When do the charges 2 and −3 bind the state (2,0,1)?

An electron in ℝ³ has H = −½Δ − 2/r_A + 3/r_B in atomic units, with A and B fixed R apart. In ξ = (r_A+r_B)/R and η = (r_B−r_A)/R, that state has axial angular momentum m = 1, 2 nodes in ξ and no node in η. We enclose the critical distance R* beyond which its energy E is negative.

Bounds are rounded outwards (lower ones down, upper ones up). Gaps and percentages come from the printed bounds, and the last table's shares are rounded down.

Far apart it is A's n = 4 parabolic state with n₁ = 2 and n₂ = 0, and E ≈ −1/8 + 3/R − 18/R², whose first two terms cancel at R = 24. By scaling, a level once bound stays so as R grows. At zero energy, 2r_Ar_B·H splits into X = −∂(ξ²−1)∂ + 1/(ξ²−1) + Rξ and Y = −∂(1−η²)∂ + 1/(1−η²) − 5Rη. The state is bound exactly when X's third eigenvalue α and Y's lowest β have α + β < 0.
Put κ² = 2R and x = κ(ξ−1). Expand in Laguerre functions, f = √x e^(−x/2) Σ cₖLₖ⁽¹⁾(x), whose squared norms go as the binomials C(k+1,1). X is the diagonal κ(2k+2) + κ²/2 + ¼, plus D†D with D = x d/dx + ½, minus 0.5κ/(x+2κ). D†D is a sum of squares, Σ ¼C(k+1,1)[k·cₖ₋₁ − (k+2)cₖ₊₁]². The last term is −1/4 plus more squares, since f²x/(x+2κ) is the minimum of (f−d)² + xd²/(2κ) over a second series d with coefficients dₖ. On series Σ (2l+1)uₗPₗ⁽¹⁾(η) of associated Legendre functions, Y has the form Σ C(l+1,2)[(2l+1)(l²+l−5R)uₗ² + 5R(l+2)(uₗ−uₗ₊₁)²]. Dropping squares lowers every eigenvalue, setting coefficients to zero raises it, and the negative pivots of Gaussian elimination count a form's negative eigenvalues. Forms are shown rounded, but their pivots come from the exact ones.

Take κ = 4.5, so R = 10.125, and drop the squares that reach k ≥ 4 or l ≥ 5. X − 37 leaves a tail ≥ 18.1 and
−17.88c₀² − 17.75c₁² + 0.375c₂² + 36.5c₃² + 0.25(2c₁)² + 0.5(c₀ − 3c₂)² + 0.75(2c₁ − 4c₃)² + 0.25(c₀ − d₀)² + 0.5(c₁ − d₁)² + 0.75(c₂ − d₂)² + (c₃ − d₃)² + 0.05556(d₀ − d₁)² + 0.1667(d₁ − d₂)² + 0.3333(d₂ − d₃)²,
with the pivots 0.306 (d₀), −17.3 (c₀), 0.712 (d₁), −13.6 (c₁), 1.21 (d₂), 5.29 (c₂), 1.23 (d₃), 51.4 (c₃), so α ≥ 37. Y + 37 leaves a tail ≥ 16.3 and this matrix:
l | diagonal | to l+1 | pivot
1 | 117 | −151.9 | 117
2 | 645 | −607.5 | 448
3 | 2058 | −1519 | 1234
4 | 2093 | – | 223
With no negative pivot, β ≥ −37, so R* ≥ 10.125.

Take κ = 6, so R = 18, and zero the coefficients with k ≥ 4 or l ≥ 5. X − 59 leaves the form
−29c₀² − 34c₁² − 15c₂² + 28c₃² + 0.25(2c₁)² + 0.5(c₀ − 3c₂)² + 0.75(2c₁ − 4c₃)² + (3c₂)² + 1.25(4c₃)² + 0.25(c₀ − d₀)² + 0.5(c₁ − d₁)² + 0.75(c₂ − d₂)² + (c₃ − d₃)² + 0.04167(d₀ − d₁)² + 0.125(d₁ − d₂)² + 0.25(d₂ − d₃)² + 0.4167d₃²,
with the pivots 0.292 (d₀), −28.5 (c₀), 0.661 (d₁), −29.9 (c₁), 1.10 (d₂), −1.18 (c₂), 1.63 (d₃), 61.6 (c₃), so α < 59. Y + 59 leaves this matrix:
l | diagonal | to l+1 | pivot
1 | 183 | −270 | 183
2 | 975 | −1080 | 577
3 | 2982 | −2700 | 959
4 | 7110 | – | −490
With one negative pivot, β < −59, so R* < 18.

With R tuned, longer cuts close in on R*:
Laguerre terms | Legendre terms | R* ≥ | R* < | gap/R* | time
4 | 2 | 7.5 | 60.2 | 341% | 20 ms
4 | 4 | 11.2 | 17.5 | 41% | 20 ms
6 | 6 | 14.98 | 15.56 | 3.8% | 20 ms
6 | 8 | 15.386 | 15.468 | 0.53% | 20 ms
9 | 8 | 15.4501 | 15.4579 | 0.050% | 30 ms
9 | 10 | 15.45652 | 15.45668 | 0.0010% | 30 ms
13 | 12 | 15.4566484 | 15.4566489 | 3.2×10⁻⁶% | 50 ms
The estimate 24 was 55% too large.

Past 15.5, separation at E < 0 encloses the energy:
R | E | share of −1/8, at least | large-R series
17 | [−0.00630, −0.00611] | 4.8% | −0.0108
20 | [−0.0171, −0.0170] | 13% | −0.0200
25 | [−0.0323, −0.0322] | 25% | −0.0338
31 | [−0.0462, −0.0461] | 36% | −0.0470
46 | [−0.0680, −0.0679] | 54% | −0.0683
77 | [−0.0890, −0.0889] | 71% | −0.0891